Moment hierarchy for a compass-type model on the J₁–J₂ kagome lattice, K = (1, 1)

Spins 1/2 with Pauli matrices σ = (X, Y, Z) sit on the infinite J₁–J₂ kagome lattice. Its 2D cell has three sites (A1 to A3), and A2(−1,1) is A2 shifted by (−1,1) cells. Each cell's twelve bonds form two symmetry classes:
class 1, K₁ = 1: x-bonds A1–A2, A1–A2(−1,1), A1–A3, A1–A3(0,1), A2–A3, A2–A3(1,0) (first neighbours, making a connected net)
class 2, K₂ = 1: y-bonds A1–A2(0,1), A1–A3(1,0), A2–A3(1,−1); z-bonds A1–A2(−1,0), A1–A3(−1,1), A2–A3(0,1) (second neighbours, making separate nets)
H = Σ K σᵞᵢσᵞⱼ counts each bond once. Here γ is the bond's own axis. Bound the ground-state energy per site, e.

Bounds and proved ranges are rounded outwards (lower ends down, upper ends up). Gaps and percentages come from the printed numbers.

Let k₁, k₂ be the means of ⟨σᵞσᵞ⟩ over each class. Then e = 2k₁ + 2k₂. A symmetry that permutes the bonds' axes permutes X, Y and Z with them, by a rotation that includes time reversal if the permutation is odd. Squares give a first bound. Products are symmetrized, so that anticommuting strings cancel, and a string outside H is bounded by ±1.
Call A1 site 0 and A2, A3, A3(0,1), A2(−1,1), A2(0,1), A3(1,0), A2(−1,0), A3(−1,1) sites 1 to 8, with T₁ = X₀X₁+X₀X₂+X₀X₃+X₀X₄ and T₂ = Y₀Y₅+Y₀Y₆+Z₀Z₇+Z₀Z₈. For V = 3.5 + T₁ + T₂,
  0 ≤ V² = 12.25 + 7T₁ + 7T₂ + T₁² + 2T₁T₂ + T₂².
On average T₁ = 4k₁, T₂ = 4k₂, T₁² ≤ 12 + 4k₁, T₁T₂ = 0 and T₂² = 4 + 4k₂, so 32k₁ + 32k₂ ≥ −28.25.
Multiplying by 0.0625 gives e ≥ −1.7657.

Any state bounds e from above. These repeat a unit along the given cell vectors, perhaps with commuting or disjoint gates on top, so that interval arithmetic can evaluate them on the infinite lattice.
optimized unit | repeated by | e ≤
six unentangled spins | (1,0) (1,−2) | −0.8333
six spins with 24 commuting gates exp(−iθSᶻSᶻ), one a bond, in local axes | (1,0) (1,−2) | −0.9959
one 12-site cluster | (2,0) (0,2) | −0.9629
one 15-site cluster joined by three 4-site gates | (2,−3) (1,1) | −1.0052

The matrix ⟨P†Q⟩ over any list of operators is positive semidefinite in every state. A ground state averaged over symmetries keeps its energy, so entries can be equated under translations and 12 point operations, and many vanish or coincide by spin symmetries and time reversal. Optimizing over the remaining entries, or moments, is a semidefinite program, whose dual certificate is verified in interval arithmetic. The list is centred on A1, with 1 included, and reach is the sum of an operator's sites' distances from the centre, in bonds. For example, with A1, A2, A2(0,1), A2(−1,0) as sites 0 to 3, the matrix's real part includes
P \ Q | X₀ | X₁ | iY₀Z₃ | iZ₀Y₂
X₀ | 1 | k₁ | −k₂ | k₂
X₁ | k₁ | 1 | 0 | 0
iY₀Z₃ | −k₂ | 0 | 1 | 0
iZ₀Y₂ | k₂ | 0 | 0 | 1

rung | operators added (how many) | moments | e ≥ | relative gap to −1.0052 | uncertified k₁, k₂ | seconds
1 | X, Y, Z to reach 1 (27); H's own bond strings to reach 1 (8) | 11 | −1.3772 | 37% | −0.41, −0.28 | <0.1
2 | X, Y, Z to reach 2 (93); H's own bond strings to reach 3 (54) | 146 | −1.3295 | 32% | −0.33, −0.33 | <0.1
3 | other Pauli strings on bonds to reach 2 (144) | 317 | −1.2889 | 28% | −0.33, −0.31 | 0.2
4 | products of spins two steps apart to reach 2 (360) | 1298 | −1.2813 | 27% | −0.33, −0.31 | 1
5 | three-spin products to reach 2 (756) | 1298 | −1.2190 | 21% | −0.32, −0.29 | 2
6 | X, Y, Z to reach 3 (201); H's own bond strings to reach 6 (220); other Pauli strings on bonds to reach 4 (720) | 6147 | −1.1867 | 18% | −0.32, −0.28 | 73
Three-spin products live on connected triples.

Starting from rung 5's −1.2190, each group of operators is either dropped or extended by one shell, and the extensions' gains were used to choose rung 6:
operators | e ≥ if dropped | next reach (how many) | moments | e ≥ if extended
X, Y, Z | −1.2190 | 3 (201) | 2771 | −1.2185
H's own bond strings | −1.2544 | 4 (90) | 1668 | −1.2115
other Pauli strings on bonds | −1.2248 | 3 (432) | 2378 | −1.1962
products of spins two steps apart | −1.2247 | not run | – | –
three-spin products | −1.2813 | not run | – | –
Dropping three-spin products costs most, 0.0623 or 29% of that rung's gap. Of the extensions that were run, that of other Pauli strings on bonds gains most, 0.0228 or 11% of that rung's gap.

Rung 6 raises the −1.7657 worked out above to −1.1867, with a separate certificate that isn't printed. So −1.1867 ≤ e ≤ −1.0052, which is 0.1719 to 0.3534 below the unentangled state's −0.8333. Diagonalizing 12 sites with periods (2,0) (0,2) gives an uncertified −1.0765. Minimizing and maximizing a mean under rung 5 and e ≤ −1.0052 bounds it too.
symmetry-averaged mean | rung 6, uncertified | best trial state | proved range
k₁ | −0.315 | −0.292 | −0.334 to −0.170
k₂ | −0.278 | −0.211 | −0.333 to −0.169

At other values of K₂, rung 5 and a state with commuting gates, its repeating unit and angles chosen afresh for each row, give these bounds, beside the rung's uncertified means:
K₂ | e ≥ | e ≤ | relative gap | k₁ | k₂
0.25 | −0.7981 | −0.7283 | 9.6% | −0.33 | −0.27
0.5 | −0.9344 | −0.8061 | 16% | −0.33 | −0.28
0.75 | −1.0750 | −0.8963 | 20% | −0.32 | −0.28
1.25 | −1.3657 | −1.1025 | 24% | −0.31 | −0.30
1.5 | −1.5145 | −1.2144 | 25% | −0.31 | −0.30
2 | −1.8167 | −1.4345 | 27% | −0.30 | −0.30